A relativistic kinetic energy with a quadratic-plus-cubic potential in three dimensions

(a) A particle in three dimensions has H = √(p² + M²) + V with M = 0 and V = 9r³ − 9r² (ħ = c = 1). Enclose its lowest energy E₀.
(b) Enclose its lowest energy E₀ with angular momentum ℓ = 1. The rest is as in (a).
(c) Enclose its lowest energy E₀ with angular momentum ℓ = 2. The rest is as in (a).

Bounds are rounded outwards (lower ones down, upper ones up), and Kato's constant is rounded down. Gaps and percentages come from the rounded numbers as printed.

(a) As e^(−t|p|) preserves positivity, Barta's |p| ≥ (|p|φ)/φ holds for φ > 0. On the Poisson kernel b(b² + r²)^(−2), and on its integral over b, |p| acts as −∂/∂b.

Kato's inequality has the constant 2/π > 5/8 here, so |p| ≥ (5/8)/r. With U = V + (5/8)/r,
  r(U + 1/2) = 9r⁴ − 9r³ + r/2 + 5/8 = 9(r² − r/2 − 1/6)² + (3/4)(r − 2/3)² + 1/24 ≥ 0
so E₀ ≥ −1/2 = −0.5.

φ = (1/4 + r²)^(−1) gives |p| ≥ 1/(1/4 + r²). With U = V + 1/(1/4 + r²),
  (4r² + 1)(U + 1/8) = 36r⁵ − 36r⁴ + 9r³ − 17r²/2 + 33/8 = r(r − 3/4)²(36r² + 18r + 63/4) + 5(r − 9/10)² + 9r/64 + 3/40 ≥ 0
so E₀ ≥ −1/8 > −0.13.

φ = (1 + r²)^(−2) gives |p| ≥ (3 − r²)/(1 + r²). With U = V + (3 − r²)/(1 + r²),
  (r² + 1)(U − 1/4) = 9r⁵ − 9r⁴ + 9r³ − 41r²/4 + 11/4 = (r − 4/5)²(9r³ + 27r²/5 + 297r/25 + 651/500) + 4(r − 69/100)² + 77/6250 ≥ 0
so E₀ ≥ 1/4 = 0.25.

Upper bound. The state ψ = e^(−a²r²/2) has ⟨H⟩ = 2a/√π + 36/(√π·a³) − 27/(2a²). That is least near a = 1.81, and a = 7/4 gives E₀ ≤ 7/(2√π) + 2304/(343√π) − 216/49 < 1.36.

So 0.25 ≤ E₀ ≤ 1.36, a gap of 43% of the height above M + min V (2.57). Numerically (uncertified) E₀ ≈ 1.232. On the same scale the lower bounds −0.50, −0.13 and 0.25 miss it by 67%, 53% and 38%, and the upper by 5.0%.

(b) Writing ψ = rYf(r), with Y a spherical harmonic, makes f a radial function in 5 dimensions, on which |p| acts as it does there. On the Poisson kernel b(b² + r²)^(−3), and on its integral over b, |p| acts as −∂/∂b.

Kato's inequality has the constant π/2 > 25/16 here, so |p| ≥ (25/16)/r. With U = V + (25/16)/r,
  r(U − 3/4) = 9r⁴ − 9r³ − 3r/4 + 25/16 = 9(r² − r/2 − 1/4)² + (9/4)(r − 2/3)² ≥ 0
so E₀ ≥ 3/4 = 0.75.

φ = (1 + r²)^(−2) gives |p| ≥ 4/(1 + r²). With U = V + 4/(1 + r²),
  (r² + 1)(U − 5/4) = 9r⁵ − 9r⁴ + 9r³ − 41r²/4 + 11/4 = (r − 4/5)²(9r³ + 27r²/5 + 297r/25 + 651/500) + 4(r − 69/100)² + 77/6250 ≥ 0
so E₀ ≥ 5/4 = 1.25.

φ = (1 + r²)^(−3) gives |p| ≥ (5 − r²)/(1 + r²). With U = V + (5 − r²)/(1 + r²),
  (r² + 1)(U − 23/16) = 9r⁵ − 9r⁴ + 9r³ − 183r²/16 + 57/16 = (r − 5/6)²(9r³ + 6r² + 51r/4 + 223/48) + (r − 5/9)² + 143/5184 ≥ 0
so E₀ ≥ 23/16 > 1.43.

Upper bound. The state f = e^(−a²r²/2) has ⟨H⟩ = 8a/(3√π) + 72/(√π·a³) − 45/(2a²). That is least near a = 2.08, and a = 2 gives E₀ ≤ 16/(3√π) + 9/√π − 45/8 = 43/(3√π) − 45/8 < 2.47.

So 1.43 ≤ E₀ ≤ 2.47, a gap of 28% of the height above M + min V (3.70). Numerically (uncertified) E₀ ≈ 2.363. On the same scale the lower bounds 0.75, 1.25 and 1.43 miss it by 44%, 30% and 25%, and the upper by 2.9%.

(c) Writing ψ = r²Yf(r), with Y a spherical harmonic, makes f a radial function in 7 dimensions, on which |p| acts as it does there. On the Poisson kernel b(b² + r²)^(−4), and on its integral over b, |p| acts as −∂/∂b.

Kato's inequality has the constant 8/π > 5/2 here, so |p| ≥ (5/2)/r. With U = V + (5/2)/r,
  r(U − 11/6) = 9r⁴ − 9r³ − 11r/6 + 5/2 = (r − 5/6)²(9r² + 6r + 18/5) + 3r²/20 ≥ 0
so E₀ ≥ 11/6 > 1.833.

φ = (1 + r²)^(−3) gives |p| ≥ 6/(1 + r²). With U = V + 6/(1 + r²),
  (r² + 1)(U − 39/16) = 9r⁵ − 9r⁴ + 9r³ − 183r²/16 + 57/16 = (r − 5/6)²(9r³ + 6r² + 51r/4 + 223/48) + (r − 5/9)² + 143/5184 ≥ 0
so E₀ ≥ 39/16 > 2.437.

φ = (36/25 + r²)^(−4) gives |p| ≥ (42/5 − 5r²/6)/(36/25 + r²). With U = V + (42/5 − 5r²/6)/(36/25 + r²),
  (25r² + 36)(U − 31/12) = 225r⁵ − 225r⁴ + 324r³ − 4913r²/12 + 117 = r(r − 5/6)²(225r² + 150r + 1671/4) + (548/3)(r − 4/5)² + 173r/80 + 7/75 ≥ 0
so E₀ ≥ 31/12 > 2.583.

Upper bound. The state f = e^(−a²r²/2) has ⟨H⟩ = 16a/(5√π) + 576/(5√π·a³) − 63/(2a²). That is least near a = 2.30, and a = 7/3 gives E₀ ≤ 112/(15√π) + 15552/(1715√π) − 81/14 < 3.544.

So 2.583 ≤ E₀ ≤ 3.544, a gap of 20% of the height above M + min V (4.81). Numerically (uncertified) E₀ ≈ 3.4792. On the same scale the lower bounds 1.833, 2.437 and 2.583 miss it by 34%, 22% and 19%, and the upper by 1.3%.